The Neumann gap of a polyomino of 22 squares

· · · · A · ·
· B C D E · ·
F G H I J · ·
K L M N O P Q
R S T U V · ·

With ∂ψ/∂n = 0 on the boundary of these 22 unit squares, the continuum −∇² has λ₁ = 0. Bound λ₂. How good are the upper bounds from its area and moments?

Bounds are rounded outwards (lower ones down, upper ones up). Widths and ratios come from the printed bounds.

Let m be the mean of ψ on a square. Over adjacent pairs, Σ(m − m′)² ≤ ∫|∇ψ|², and the variance within the squares is at most ∫|∇ψ|²/π². Adding the variances between and within them gives 1/λ₂ ≤ 1/a + 1/π², where a is the gap of the squares' graph Laplacian.

Dropping BG, DI, EJ, KL, LM, MN, NO, RS, ST, TU and UV leaves a tree. Join every pair of squares by its path. By Cauchy–Schwarz, 22/a is at most the largest total length of the paths through one link.

link | smaller side | sizes | each side's summed distances to it | total length
HI | IJNOPQUV | 8, 14 | 16, 30 | 8×14 + 14×16 + 8×30 = 576
GH | FGKLRS | 6, 16 | 9, 39 | 6×16 + 16×9 + 6×39 = 474
IJ | JOPQV | 5, 17 | 8, 47 | 5×17 + 17×8 + 5×47 = 456
CH | ABCDE | 5, 17 | 7, 42 | 5×17 + 17×7 + 5×42 = 414
JO | OPQV | 4, 18 | 4, 64 | 4×18 + 18×4 + 4×64 = 400
CD | ADE | 3, 19 | 3, 60 | 3×19 + 19×3 + 3×60 = 294
FG | FKR | 3, 19 | 3, 58 | 3×19 + 19×3 + 3×58 = 288
OP | PQ | 2, 20 | 1, 83 | 2×20 + 20×1 + 2×83 = 226
DE | AE | 2, 20 | 1, 79 | 2×20 + 20×1 + 2×79 = 218
FK | KR | 2, 20 | 1, 77 | 2×20 + 20×1 + 2×77 = 214
GL | LS | 2, 20 | 1, 61 | 2×20 + 20×1 + 2×61 = 182
IN | NU | 2, 20 | 1, 57 | 2×20 + 20×1 + 2×57 = 174
HM | MT | 2, 20 | 1, 51 | 2×20 + 20×1 + 2×51 = 162
PQ | Q | 1, 21 | 0, 103 | 21 + 103 = 124
AE | A | 1, 21 | 0, 99 | 21 + 99 = 120
KR | R | 1, 21 | 0, 97 | 21 + 97 = 118
OV | V | 1, 21 | 0, 85 | 21 + 85 = 106
LS | S | 1, 21 | 0, 81 | 21 + 81 = 102
NU | U | 1, 21 | 0, 77 | 21 + 77 = 98
MT | T | 1, 21 | 0, 71 | 21 + 71 = 92
BC | B | 1, 21 | 0, 65 | 21 + 65 = 86

So a ≥ 11/288 and λ₂ ≥ 0.0380. The full Laplacian has the diagonal (1, 2, 3, 3, 3, 2, 4, 4, 4, 3, 3, 4, 4, 4, 4, 2, 1, 2, 3, 3, 3, 2). With 0.246 taken off it, the pivots are 0.754, 1.75, 2.18, 2.30, 0.992, 1.75, 2.42, 2.43, 2.34, 0.620, 1.92, 1.82, 0.793, −7.00, 8.08, 1.63, 0.141, 1.14, 1.06, 1.40, 2.27, 0.040. Only N's is negative, so a > 0.246 and λ₂ ≥ 0.240. From above, try a bilinear ψ with these corner values:

  ·   ·   ·   ·   6   6   ·   ·
  ·  −7  −5  −1   5   6   ·   ·
−11  −9  −6  −1   4   6   ·   ·
−12 −10  −6  −1   5  11  20  23
−12 −11  −7  −1   5  11  20  23
−12 −11  −7  −1   5   8   ·   ·

Summed from A to V, ∫|∇ψ|² = (4 + 52 + 124 + 184 + 16 + 30 + 76 + 150 + 184 + 166 + 16 + 102 + 184 + 216 + 216 + 486 + 54 + 6 + 96 + 216 + 216 + 144)/6 = 1469/3, ∫ψ² = (1192 + 1666 + 442 + 202 + 1000 + 3984 + 2200 + 516 + 202 + 1600 + 4564 + 2652 + 598 + 252 + 2412 + 8892 + 16668 + 4764 + 2964 + 684 + 252 + 1962)/36 = 14917/9 and ∫ψ = −5/2. Without its mean, ψ gives λ₂ ≤ 0.296. On triangles of diameter h, Crouzeix–Raviart elements with Liu's correction, and conforming linear ones, give these lower and upper bounds:

h | edges | lower | upper | width/upper | time
1 | 144 | 0.259 | 0.293 | 12% | 30 ms
1/2 | 552 | 0.269 | 0.282 | 4.6% | 40 ms
1/4 | 2160 | 0.2733 | 0.2780 | 1.7% | 70 ms
1/8 | 8544 | 0.2747 | 0.2765 | 0.65% | 0.5 s (also bounding λ₃ to λ₆)

From the picture's lower left corner, the centroid is (3, 2), the variances of x and y are 92/33 and 47/33, and their covariance is 9/44. So 4x + y, less its mean, gives λ₂ ≤ 0.357, which is 1.3 times the table's 0.2765. The disc of equal area (Szegő–Weinberger) gives 1.8412²π/22 ≤ 0.485, or 1.8 times.